Si–H stretches of fluorosilane with 3 quanta

In fluorosilane (SMILES F[SiH3]), take 3 Si–H bonds that share their Si atom, and no other motion. With Δrᵢ a bond's extension and Morse parameters a = 1.46 Å⁻¹, let xᵢ = aᵢΔrᵢ ∈ ℝ, pᵢ = −i∂/∂xᵢ and yᵢ = 1 − exp(−xᵢ). Masses, angles and B3LYP/def2-SVP force constants, rounded, give in cm⁻¹

H = 36.9(p₁² + p₂² + p₃²) − 0.89(p₁p₂ + p₁p₃ + p₂p₃) + 34500(y₁² + y₂² + y₃²) + 710(y₁y₂ + y₁y₃ + y₂y₃).

With eigenvalues E₀ ≤ E₁ ≤ … counted by multiplicity, enclose the cluster E₁₀ to E₁₉, in which the bonds share 3 quanta. All claims are about this model, not about experiment.

Bounds, including derived ones and the highest Ritz value, are rounded outwards (lower ones down, upper ones up), and the fraction paid for each cross term is rounded up. Percentages come from the printed numbers.

Uncoupled, the Morse levels are 2256.590(v + ½) − 36.9(v + ½)². In products of those states the cluster's diagonal energies are 9687.0 for |300⟩, |030⟩, |003⟩; 9836.1 for |210⟩, |201⟩, |120⟩, |102⟩, |021⟩, |012⟩; 9910.7 for |111⟩. Moving one quantum gives elements such as ⟨300|H|210⟩ = −3.1, ⟨210|H|201⟩ = −1.9, ⟨210|H|120⟩ = −3.6 and ⟨210|H|111⟩ = −2.6; for harmonic bonds 1 and 2 with a single quantum it would be −0.445·30.58 + 355/30.58 = −2.0, where 30.58 is √(34500/36.9). The eigenvalues of this block are the usual local-mode estimate, and are not bounds.

To count levels, pay for each cross term out of its two squares (2|ab| ≤ a² + b²). That leaves 0.974 of the pᵢ² terms and 0.978 of the yᵢ² terms, so H is at least a sum of Morse oscillators with levels 2202.428(v + ½) − 35.9406(v + ½)². It gives E₁₀ ≥ 9452.6, which is 233 too low. But it has just 20 states with at most 3 quanta, and the lowest of the others, |004⟩, proves E₂₀ ≥ 11367.5.

That is 1456 above the highest Ritz value in those 20 products, 9911.64, so Temple's inequality, with that Ritz vector's variance, gives E₁₉ ≥ 9906.97. For the other levels it would divide by spacings inside the cluster. Lehmann's method needs only the outer gap: if (H − λ)(H − 11367.5) is negative on a j-dimensional space, then E_(20−j) > λ. The table gives the distance between Lehmann's and Ritz's bounds before rounding (but with their floating-point margins), for three levels and for the widest in the cluster, which is also given relative to the cluster's spread of 224.

quanta in the basis | functions | E₀ | E₁₀ | E₁₉ | widest | widest/spread | time
≤ 3 | 20 | 0.00098 | 3.3 | 4.6 | 6.6 | 2.9% | 70 ms
≤ 5 | 56 | 7.1×10⁻⁶ | 0.36 | 0.46 | 0.88 | 0.39% | 100 ms
≤ 7 | 120 | 4.5×10⁻⁷ | 0.0047 | 0.0047 | 0.0056 | 0.0025% | 200 ms
≤ 9 | 220 | 4.7×10⁻⁷ | 0.00010 | 7.3×10⁻⁵ | 0.00010 | 4.5×10⁻⁵% | 800 ms

The best enclosures are 3357.35457 ≤ E₀ ≤ 3357.35458 and the following. The last column is the Ritz state's weight on products with all quanta in one bond, uncertified.

level | enclosure | block's eigenvalue | which is | weight
E₁₀ | [9685.56193, 9685.56204] | 9686.88 | too high | 1.00
E₁₁, E₁₂ | [9685.59317, 9685.59329] | 9686.91 | too high | 1.00
E₁₃ | [9828.46248, 9828.46259] | 9830.22 | too high | 0.001
E₁₄, E₁₅ | [9831.63801, 9831.63811] | 9833.15 | too high | 0.0005
E₁₆, E₁₇ | [9838.22380, 9838.22389] | 9839.27 | too high | 0.0004
E₁₈ | [9840.82102, 9840.82109] | 9841.714 | too high | 0.00
E₁₉ | [9909.99810, 9909.99818] | 9911.22 | too high | 3×10⁻⁶

The same calculation encloses the lower clusters. The lowest 3 levels of a cluster span [6.1088, 6.1089] with 1 quantum, [0.53777, 0.53779] with 2 and [0.03113, 0.03136] with 3. So for these Si–H bonds the span provably shrinks from 1 to 3 quanta.

Gaps and ratios use the printed bounds unless stated. Intermediate decimals and uncertified values are each rounded from full precision.